Diffusion coefficient of a generalized exclusion process with up to 2 particles a site

Each site of an infinite chain holds 0 to 2 particles. Strings of adjacent sites change at these rates:
10 ⇌ 01: 1 both ways
11 ⇌ 02: 4 both ways
20 ⇌ 11: 4 both ways
21 ⇌ 12: 1 both ways
In equilibrium the sites are independent, and 0, 1, 2 have probabilities 1/3, 1/3, 1/3. Particles are conserved, so there is no gap: if nothing else is conserved, hydrodynamics predicts that a wave of small wave number k relaxes at the rate Dk². Bound the Green–Kubo coefficient D.

Bounds are rounded outwards (lower ones down, upper ones up). Percentages come from the printed bounds, and the one after “at least” is rounded down.

The density is 1, and the particle number's variance per site is χ = 2/3. By the Varadhan–Spohn formula, Dχ is the infimum of ΣPc(d + δG)². The sum is over the forward moves, of probability P, rate c and particle displacement d, and δG is the change in any weighted count G of local patterns. G = 0 gives Dχ ≤ (1/9) + (1/9)(4) + (1/9)(4) + (1/9) = 10/9, so D ≤ 5/3.

Upper bounds. Let N count a pattern, with * for any site. Scaling one count optimally removes b²/A, where b = ΣPc·d·δG and A = ΣPc·δG². For G = N(12) − N(21), the flux Pc splits by (d, δG) as (1, −1): 32/81, (1, 0): 40/81, (1, 1): 16/81, (1, 2): 2/81. The distinct gains from a pattern of up to 3 sites that contains no 0, alone or less its mirror image:
G | b | A | D ≤
N(12) | −2/27 | 4/9 | 1.649
N(112) | −2/81 | 4/9 | 1.665
N(122) | −2/81 | 44/243 | 1.662
N(12) − N(21) | −4/27 | 56/81 | 1.620
N(112) − N(211) | −4/81 | 368/729 | 1.660
N(122) − N(221) | −4/81 | 224/729 | 1.655
Together, N(12) − N(21), N(112) − N(211) and N(1*2) − N(2*1) have A = [[504,276,72], [276,368,324], [72,324,720]]/729 and b = (−4/27, −4/81, 0). The weights −A⁻¹b = (0.298, −117/709, 63/1418) remove b·A⁻¹b, and give D ≤ 1.613.

Lower bounds. Take other reversible rates a, of either sign, on the same moves, such that forward minus backward rates in a window equal h(window less its last site) − h(window less its first). Then ΣPa·δG = 0 for every G, and Cauchy–Schwarz gives Dχ ≥ (ΣPad)²/Σ(Pa²/c).
With each rule padded to 2 sites, take a = 1 for 10→01, 2 for 11→02, 2 for 20→11, 1 for 21→12. Then h = [1] + 2[2], where brackets test a pattern. So Dχ ≥ (2/3)²/(4/9), and D ≥ 3/2.
With each rule padded to 4 sites, take a = 4 for 0100→0010, 3 for 0101→0011, 5 for 0102→0012, 3 for 1100→1010, 2 for 1101→1011, 4 for 1102→1012, 5 for 2100→2010, 4 for 2101→2011, 6 for 2102→2012, 12 for 0110→0020, 11 for 0111→0021, 10 for 0112→0022, 13 for 1110→1020, 12 for 1111→1021, 11 for 1112→1022, 14 for 2110→2020, 13 for 2111→2021, 12 for 2112→2022, 12 for 0200→0110, 13 for 0201→0111, 14 for 0202→0112, 11 for 1200→1110, 12 for 1201→1111, 13 for 1202→1112, 10 for 2200→2110, 11 for 2201→2111, 12 for 2202→2112, 6 for 0210→0120, 4 for 0211→0121, 5 for 0212→0122, 4 for 1210→1120, 2 for 1211→1121, 3 for 1212→1122, 5 for 2210→2120, 3 for 2211→2121, 4 for 2212→2122. Then h = 4[*1*] − [*11] + [*12] + 12[*2*] − [*21] − 2[*22] + [1*1] − [1*2] − [11*] + 2[111] + 4[112] − [12*] − 2[121] + 2[122] − [2*1] − 2[2*2] + [21*] + 4[211] + 2[212] − 2[22*] + 2[221] + 4[222]. So Dχ ≥ (32/9)²/(322/27), and D ≥ 256/161.

Optimizing over all patterns, or all such rates, within a window:
sites | independent choices of a | D ≥ | D ≤ | seconds
2 | 2 | 1.500 | 1.620 | <0.01
3 | 2 | 1.500 | 1.6126 | 0.01
4 | 8 | 1.5909 | 1.6109 | 0.1
5 | 16 | 1.594 | 1.6105 | 0.9
6 | 54 | 1.6071 | – | 0.6

So 1.6071 ≤ D ≤ 1.6105, a width of 0.21% of the upper bound. The uncorrelated estimate G = 0 is too high by at least 3.4%. With the same rates at other densities (a on 5 sites, G on 4):
density | bound from G = 0 | D ≥ | D ≤
11/91 | 1.306 | 1.296 | 1.297
5/13 | 1.546 | 1.507 | 1.513
21/13 | 1.546 | 1.507 | 1.513
171/91 | 1.306 | 1.296 | 1.297